Barta's rule for spinless fermions on a strip of three triangles

The bonds ⟨ij⟩ are 1–2, 1–3, 2–3, 2–4, 3–4, 3–5, 4–5. N fermions have H = Σ [V nᵢnⱼ − t(cᵢ†cⱼ + cⱼ†cᵢ)]. Does Barta's rule, that E₀ ≥ min Hψ/ψ for positive ψ, apply to the lowest level E₀ of the sector named? Enclose that level.
  (a) N = 3; t = 1 on 2–3, 3–4 and 3 elsewhere; V = −4 on 1–3, 2–4, 3–5 and 1 elsewhere; odd under the site swap (1 5)(2 4)
  (b) N = 3; t = −2; V = −1; odd under the site swap (1 5)(2 4)
  (c) N = 3; t = −1; V = 6; even under the site swap (1 5)(2 4)

Bounds are rounded outwards (lower ones down, upper ones up). Percentages come from the rounded numbers as printed.

(a) Label each site by its occupation, and order the creation operators by site. A symmetry relabels them, and reordering gives a sign. The amplitudes (with their weights) are ψ₁ on 11100 (2), ψ₂ on 11010 (2), ψ₃ on 11001 (2), ψ₄ on 10110 (2), ψ₅ on 10101 (1), ψ₆ on 01110 (1). The weight w counts the configurations that share an amplitude, up to a sign. H is symmetric for the squared norm Σ wψ², and ⟨H⟩ = Σ wψ(Hψ)/Σ wψ². Now
  (Hψ)₁ = −2ψ₁ − ψ₂ − 3ψ₃ + 3ψ₄
  (Hψ)₂ = −ψ₁ − 3ψ₂ − 3ψ₃ − ψ₄ + 3ψ₆
  (Hψ)₃ = −3ψ₁ − 3ψ₂ − 2ψ₃ + 3ψ₄ − ψ₅
  (Hψ)₄ = 3ψ₁ − ψ₂ + 3ψ₃ − 3ψ₄ − 3ψ₅ − 3ψ₆
  (Hψ)₅ = −2ψ₃ − 6ψ₄ − 8ψ₅
  (Hψ)₆ = 6ψ₂ − 6ψ₄ − 2ψ₆
The rule needs every off-diagonal element of H to be negative or zero. Around ψ₂ → ψ₁ → ψ₄ → ψ₂ the elements are −1, 3, −1. An odd number are positive, and changing the signs of amplitudes keeps the elements' product. So they cannot all be made negative, and the rule does not apply.

For an upper bound, ψ = (−4, −3, −4, 9, 12, 7) has Hψ = (50, 37, 44, −105, −142, −86) and ⟨H⟩ = (−400 − 222 − 352 − 1890 − 1704 − 602)/(32 + 18 + 32 + 162 + 144 + 49) = −5170/437 ≤ −11.8306. Yet (1, 1, 1, 1, 3, 1) goes to (−3, −5, −8, −10, −32, −2), from which the rule would give the false E₀ ≥ −32/3.

Making every off-diagonal element negative can only lower E₀, as replacing ψ by |ψ| shows, and then the rule holds. That matrix maps (3, 4, 4, 6, 8, 5) to (−40, −48, −55, −82, −108, −70), so E₀ ≥ −14. Completing squares keeps the signs:
  ⟨ψ|H + 12|ψ⟩ = (−ψ₃ − 3ψ₄ + 2ψ₅)² + (2/5)(3ψ₂ − 3ψ₄ + 5ψ₆)² + (1/5)(10ψ₁ − ψ₂ − 3ψ₃ + 3ψ₄)² + (1/90)(11ψ₂ + 24ψ₃ + 18ψ₄)² + (13/8010)(89ψ₂ − 66ψ₃)² + (332/89)ψ₃² ≥ 0,
so E₀ ≥ −12.

Hence −12 ≤ E₀ ≤ −11.8306, a gap of 4.4% of the trial energy's depth below the best unsymmetrized configuration (at −8). Numerically (uncertified) E₀ ≈ −11.8420, so the lower bound has 93% of the slack.

(b) Now
  (Hψ)₁ = −3ψ₁ + 2ψ₂ + 2ψ₃ − 2ψ₄
  (Hψ)₂ = 2ψ₁ − 2ψ₂ + 2ψ₃ + 2ψ₄ − 2ψ₆
  (Hψ)₃ = 2ψ₁ + 2ψ₂ + ψ₃ − 2ψ₄ + 2ψ₅
  (Hψ)₄ = −2ψ₁ + 2ψ₂ − 2ψ₃ − 2ψ₄ + 2ψ₅ + 2ψ₆
  (Hψ)₅ = 4ψ₃ + 4ψ₄ − 2ψ₅
  (Hψ)₆ = −4ψ₂ + 4ψ₄ − 3ψ₆
Around ψ₂ → ψ₁ → ψ₃ → ψ₂ the elements are 2, 2, 2, so again the rule does not apply.

For an upper bound, ψ = (−2, 4, −2, −5, 4, 6) has Hψ = (20, −38, 20, 46, −36, −54) and ⟨H⟩ = (−80 − 304 − 80 − 460 − 144 − 324)/(8 + 32 + 8 + 50 + 16 + 36) = −9.28. Yet (1, 2, 3, 3, 3, 1) goes to (1, 8, 9, −2, 18, 1), from which the rule would give the false E₀ ≥ −2/3.

With its off-diagonal elements made negative, H maps (7, 8, 6, 10, 8, 10) to (−69, −82, −60, −98, −80, −102), so E₀ ≥ −41/4 = −10.25. Better,
  ⟨ψ|H + 10|ψ⟩ = 2(ψ₃ + ψ₄ + 2ψ₅)² + (1/7)(−4ψ₂ + 4ψ₄ + 7ψ₆)² + (2/7)(7ψ₁ + 2ψ₂ + 2ψ₃ − 2ψ₄)² + (2/77)(22ψ₂ + 5ψ₃ + 13ψ₄)² + (4/187)(−18ψ₃ + 17ψ₄)² + (1342/119)ψ₃² ≥ 0,
so E₀ ≥ −10.

Hence −10 ≤ E₀ ≤ −9.28, a gap of 11% of the trial energy's depth below the best unsymmetrized configuration (at −3). Numerically E₀ ≈ −9.2912, so the lower bound has 98% of the slack.

(c) The amplitudes (with their weights) are ψ₁ on 11100 (2), ψ₂ on 11010 (2), ψ₃ on 11001 (2), ψ₄ on 10110 (2). Configurations unrelated to these vanish in this sector. Now
  (Hψ)₁ = 18ψ₁ + ψ₂ + ψ₃ − ψ₄
  (Hψ)₂ = ψ₁ + 12ψ₂ + ψ₃ + ψ₄
  (Hψ)₃ = ψ₁ + ψ₂ + 5ψ₃ + ψ₄
  (Hψ)₄ = −ψ₁ + ψ₂ + ψ₃ + 12ψ₄
Around ψ₂ → ψ₁ → ψ₃ → ψ₂ the elements are 1, 1, 1, so again the rule does not apply.

For an upper bound, ψ = (−1, −1, 12, −2) has Hψ = (−5, −3, 56, −12) and ⟨H⟩ = (10 + 6 + 1344 + 48)/(2 + 2 + 288 + 8) = 352/75 ≤ 4.6934. Yet (2, 3, 1, 3) goes to (37, 42, 13, 38), from which the rule would give the false E₀ ≥ 38/3.

With its off-diagonal elements made negative, H maps (2, 2, 11, 2) to (21, 9, 49, 9), so E₀ ≥ 49/11 ≥ 4.4545. Better,
  ⟨ψ|H − 9/2|ψ⟩ = (2ψ₁ + 2ψ₂ + ψ₃ + 2ψ₄)² + (1/11)(−2ψ₁ + 11ψ₂ − 2ψ₄)² + (1/1287)(−70ψ₁ + 117ψ₄)² + (2203/117)ψ₁² ≥ 0,
so E₀ ≥ 9/2.

Hence 4.5 ≤ E₀ ≤ 4.6934, a gap of 15% of the trial energy's depth below the best unsymmetrized configuration (at 6). Numerically E₀ ≈ 4.6826, so the lower bound has 94% of the slack.